Effective mass along ∇z from the ground state's density, in a body-centred tetragonal lattice with space group I4̄2d

In the infinite continuum, H = −∇² + (∇²√ρ)/√ρ has ground state √ρ, where

ρ = 1 − 0.3 C₁
C₁ = cos(2x + y) cos z − cos(2x − y) sin z + cos(x + 2y) sin z + cos(x − 2y) cos z

The coordinates are the phases of the reciprocal basis vectors, in which ∇² = ∂x² + ∂y² + 1.5∂z². For small k along ∇z the lowest band is φ|k|². Bound φ = m/m*, which is also a mean-field condensate's superfluid fraction at this density.

Bounds are rounded outwards (lower ones down, upper ones up). Percentages come from the printed numbers.

For periodic u, the state √ρ exp(iκ(z + u)) has energy κ²J, where J = ⟨ρ|∇(z + u)|²⟩ is a mean over the cell. The best u is exact to order κ², so φ = min J/1.5. Subdividing the cell proves 0.25 ≤ ρ ≤ 1.75, so φ ≥ 0.25. By Cauchy–Schwarz, any conserved current also gives a lower bound. A uniform one gives φ ≥ 1/⟨1/ρ⟩ ≥ 0.89, and straight streamlines (Leggett) the mean of each line's harmonic mean, φ ≥ 0.89. At fixed z, ρ averages to 1, so no u(z) improves on φ ≤ 1.

Any u has a residual r = ∇·ρ∇(z + u), and correcting it would lower J by exactly ⟨r (−∇·ρ∇)⁻¹ r⟩. Replacing ρ there by its extremes puts the minimum between J − R/0.25 and J − R/1.75, where R = ⟨r (−∇²)⁻¹ r⟩. These seven waves are needed, with −∇²f = tf:

wave | t | mean square
f₁ = cos(2x + y) sin z + cos(2x − y) cos z − cos(x + 2y) cos z + cos(x − 2y) sin z | 6.5 | 1
f₂ = sin x sin y cos 2z | 8 | 1/8
f₃ = cos 2x cos 2z − cos 2y cos 2z | 10 | 1/2
f₄ = cos 3x cos y sin 2z + cos x cos 3y sin 2z | 16 | 1/4
f₅ = cos 4x cos 2z − cos 4y cos 2z | 22 | 1/2
f₆ = sin 3x sin 3y cos 2z | 24 | 1/8
f₇ = sin 4x sin 2y sin 2z − sin 2x sin 4y sin 2z | 26 | 1/4

∇z·∇C₁ = −1.5 f₁. So u = 0 has r = 0.45 f₁ and R = 0.45²×1/6.5 ≈ 0.03115, giving 0.916 ≤ φ ≤ 0.989. Next vary u in f₁.

−∇·(C₁∇f₁) = −4 f₂ − (5/2) f₃ + 8 f₄ + (11/2) f₅ + 12 f₆ − (13/2) f₇

With coefficient c₁, J = 1.5 − 0.9 c₁ + 6.5 c₁². Near its minimum, u = 0.069 f₁ has J ≈ 1.46885 and
r = 0.0015 f₁ − 0.0828 f₂ − 0.05175 f₃ + 0.1656 f₄ + 0.11385 f₅ + 0.2484 f₆ − 0.13455 f₇.
Then R ≈ 0.00146 (its largest parts being 29% from f₄, 22% from f₆ and 20% from f₅), so 0.9753 ≤ φ ≤ 0.9787. The best u has the symmetry of ∇z·∇ρ, and all such waves up to a cutoff give:

symmetrized waves in u | J/1.5 ≤ | φ ≥ | φ ≤ | width/(1 − φ) | time
3 with t ≤ 6.5 | 0.9793 | 0.9753 | 0.9787 | 16% | 0.6 ms
8 with t ≤ 10 | 0.9791 | 0.9757 | 0.9786 | 13% | 0.4 ms
18 with t ≤ 18.5 | 0.9788 | 0.9764 | 0.9785 | 9.6% | 0.6 ms
42 with t ≤ 32 | 0.97815 | 0.97795 | 0.97812 | 0.78% | 0.8 ms
98 with t ≤ 58 | 0.978091 | 0.978067 | 0.978088 | 0.096% | 1 ms
222 with t ≤ 102.5 | 0.9780837 | 0.9780823 | 0.9780836 | 0.0059% | 3 ms
496 with t ≤ 174.5 | 0.97808326 | 0.97808318 | 0.97808325 | 0.00032% | 13 ms

So 1.02240785 ≤ m*/m ≤ 1.02240794. Second order in ρ − 1 gives 1 − 0.03115/1.5, which is provably too high, by about 5.2% of 1 − φ. Along ∇x, φ lies in [0.9634, 0.9635], so that direction is heavier.

Changing the modulation gives:

ρ | second order | certified φ
1 − 0.15 C₁ | 0.9948 | [0.9947, 0.9948]